Exactly solvable pieces for the SU(3) Heisenberg model on a 1/3-depleted triangular lattice, J = (1/3, 1, 1/2, 1)

SU(3) spins, each with three colours, sit on an infinite triangular lattice with 1/3 of its sites removed. Its 2D cell has eight sites (A1 to A4, B1 to B4), and B3(0,1) is B3 shifted by (0,1) cells. Each cell's 14 bonds form four symmetry classes:
class 1, J₁ = 1/3: A1–B2, A2–B4, A3–B1, A4–B3 (making dimers)
class 2, J₂ = 1: A1–A3, A2–A4 (making dimers)
class 3, J₃ = 1/2: A1–B1, A2–B3, A3–B2, A4–B4 (making dimers)
class 4, J₄ = 1: A1–B3(0,1), A2–B1, A3–B4(1,0), A4–B2(−1,−1) (making dimers)
H = Σ J Pᵢⱼ counts each bond once, and Pᵢⱼ swaps two sites' colours. Bound the ground-state energy per site, e.

Decimal bounds are rounded outwards (lower ones down, upper ones up). Gaps and percentages come from the printed numbers.

Let pₖ be the mean of ⟨P⟩ over class k. The classes have 1/2, 1/4, 1/2 and 1/2 bonds per site, so e = (1/6)p₁ + (1/4)p₂ + (1/4)p₃ + (1/2)p₄. An operator inequality on a small piece, averaged over its symmetry copies, constrains p₁, p₂, p₃ and p₄ in any state. Minimizing e under such constraints gives a lower bound. A piece's sites are numbered as listed. The sum C of all swaps within a set equals Σ (column − row) over the boxes of its Young diagram, which has at most three rows, and subsets' diagrams combine by the Littlewood–Richardson rule. Diagrams are given by row lengths, in the order of the C terms.

Single bonds allow −1 ≤ p₁, p₂, p₃, p₄ ≤ 1, so e ≥ −7/6, with the optimum p = (−1, −1, −1, −1).

Stars.
(a) On the three-arm star {A1, A3, B1, B3(0,1)}, P₁₂+P₁₃+P₁₄ = C(1…4) − C(2…4) has minimum −2, at [2,1,1] [2,1] (C = −2, 0), and next −1, at [3,1] [3] (C = 2, 3). Its bonds 1–2 (class 2), 1–3 (class 3) and 1–4 (class 4) give p₂ + p₃ + p₄ ≥ −2, which the last optimum's −3 violates.
(b) On the four-arm star {A1, A3, B1, B2, B3(0,1)}, P₁₂+P₁₃+P₁₄+P₁₅ = C(1…5) − C(2…5) has minimum −2, at [2,2,1] [2,2] (C = −2, 0) and [3,1,1] [3,1] (C = 0, 2), and next −1, at [4,1] [4] (C = 5, 6). Its bonds 1–4 (class 1), 1–2 (class 2), 1–3 (class 3) and 1–5 (class 4) give p₁ + p₂ + p₃ + p₄ ≥ −2, which the last optimum's −4 violates.
By p₄ ≥ −1, (a) and (b), e = (1/4)p₄ + (1/12)(p₂ + p₃ + p₄) + (1/6)(p₁ + p₂ + p₃ + p₄) ≥ −1/4 − 1/6 − 1/3 = −3/4, now at p = (0, 0, −1, −1).

Simplices gain nothing, as p = (0, 0, −1, −1) still satisfies the one inequality kept for these pieces: p₁ + p₂ + p₃ ≥ −3, from equal weights on the triangle {A1, A3, B1}.

Complete multipartite pieces.
(c) On the square {A1, A3, B1, B2} (opposite corners first), P₁₃+P₁₄+P₂₃+P₂₄ = C(1…4) − C(3,4) − C(1,2) has minimum −2, at [2,1,1] [2] [1,1] (C = −2, 1, −1) and [2,2] [2] [2] (C = 0, 1, 1), up to swapping like groups of sites, and next 0, for example at [2,1,1] [1,1] [1,1] (C = −2, −1, −1). Its bonds 1–4, 2–3 (class 1) and 1–3, 2–4 (class 3) give 2p₁ + 2p₃ ≥ −2, which the last optimum's −2 just meets.
They gain nothing, as p = (0, 0, −1, −1) still satisfies the one inequality kept for these pieces.

Pieces with weighted inner bonds gain nothing, as p = (0, 0, −1, −1) still satisfies all 20 inequalities kept for these pieces, which aren't listed here.

Trial states give upper bounds.
A group of n sites, antisymmetrized in n colours, has P = −1 inside. Between groups of n and m sites with s colours in common, ⟨P⟩ = s/(nm).
Colour {A1, B3(0,1)} with 1,2, {A2, B1} with 1,3, {A3, B4(1,0)} with 2,3 and {A4, B2(−1,−1)} with 1,2, and repeat in every cell. Then p₁ = (2 × 1/4 + 2 × 1/2)/4 = 3/8, p₂ = 1/4, p₃ = 1/4 and p₄ = −1, so e ≤ −5/16 = −0.3125.
Colour {A1, A3, B3(0,1)} with 1,2,3, {A2, B1} with 1,2, {A4, B4, B2(−1,−1)} with 1,2,3, {B2, A2(1,1), A4(1,1)} with 1,2,3, {B3, A1(0,−1), B1(0,−1)} with 1,2,3 and {A3(0,1), B4(1,1)} with 1,2, and repeat by (1,0) and (0,2). Then p₁ = 1/3, p₂ = (2 × (−1) + 2 × 1/3)/4 = −1/3, p₃ = (2 × (−1) + 6 × 1/3)/8 = 0 and p₄ = (6 × (−1) + 2 × 1/3)/8 = −2/3, so e ≤ −13/36 < −0.3611.
Random colours have e = 7/18, and the second state gains 3/4 on that.

Each row keeps the pieces above it, except in the last column. Gaps run from the exact fractions above to the −13/36 of the second state, relative to that gain.
pieces added | inequalities kept for these pieces (the strongest for each left side) | e ≥ | gap | e ≥ from these and single bonds
single bonds | 8 | −1.1667 | 107% | −1.1667
stars | 11 | −0.7500 | 52% | −0.7500
simplices | 1 | −0.7500 | 52% | −1.1667
complete multipartite pieces | 1 | −0.7500 | 52% | −1.0000
pieces with weighted inner bonds | 20 | −0.7500 | 52% | −0.9075
The last column also rests on:
  −p₁ + 2p₂ + 2p₃ ≥ −3, from weights 2 (1–2, 1–3) and −1 (2–3) on the triangle {A1, A3, B1}
  3p₁ + p₂ + 3p₃ + p₄ ≥ −4, from weights 2 (3–4, 3–5) and 1 (1–2, 1–3, 1–4, 1–5) on the 5-site piece {A1, B3(0,1), A3, B1, B2}
  for complete multipartite pieces, e = (1/4)p₂ + (1/12)p₃ + (1/2)p₄ + (1/12)(2p₁ + 2p₃) ≥ −1/4 − 1/12 − 1/2 − 1/6 = −1
  for pieces with weighted inner bonds, e = (7/54)p₂ + (47/108)p₄ + (1/36)(−p₁ + 2p₂ + 2p₃) + (7/108)(3p₁ + p₂ + 3p₃ + p₄) ≥ −7/54 − 47/108 − 1/12 − 7/27 = −49/54
Of the inequalities kept in all rows together, 27 aren't printed above, as no bound in the table needs them.

So −0.7500 ≤ e ≤ −0.3611. The second state leaves slack 1/3 in p₄ ≥ −1, 1 in (a) and 4/3 in (b). Multiplied by 1/4, 1/12 and 1/6, that is 21%, 21% and 57% of the gap of 7/18 (99% in all, owing to rounding). With e ≤ −13/36, single bonds and the lettered inequalities force p₄ ≤ 0.278.

With unweighted pieces alone, the bound depends on the number of colours as follows:
colours | inequalities that decide | e ≥
2 | p₂ + p₄ ≥ −1 (two-arm star); p₃ + p₄ ≥ −1 (two-arm star); p₁ + p₄ ≥ −1 (two-arm star); p₂ + p₃ + p₄ ≥ −1 (three-arm star) | −1/2
3 | p₄ ≥ −1 (bond); p₂ + p₃ + p₄ ≥ −2 (three-arm star); p₁ + p₂ + p₃ + p₄ ≥ −2 (four-arm star) | −3/4
4 | p₂ ≥ −1 (bond); p₃ ≥ −1 (bond); p₄ ≥ −1 (bond); p₁ + p₂ + p₃ + p₄ ≥ −3 (four-arm star) | −1
5, 6 or 8 | p₁ ≥ −1 (bond); p₂ ≥ −1 (bond); p₃ ≥ −1 (bond); p₄ ≥ −1 (bond) | −7/6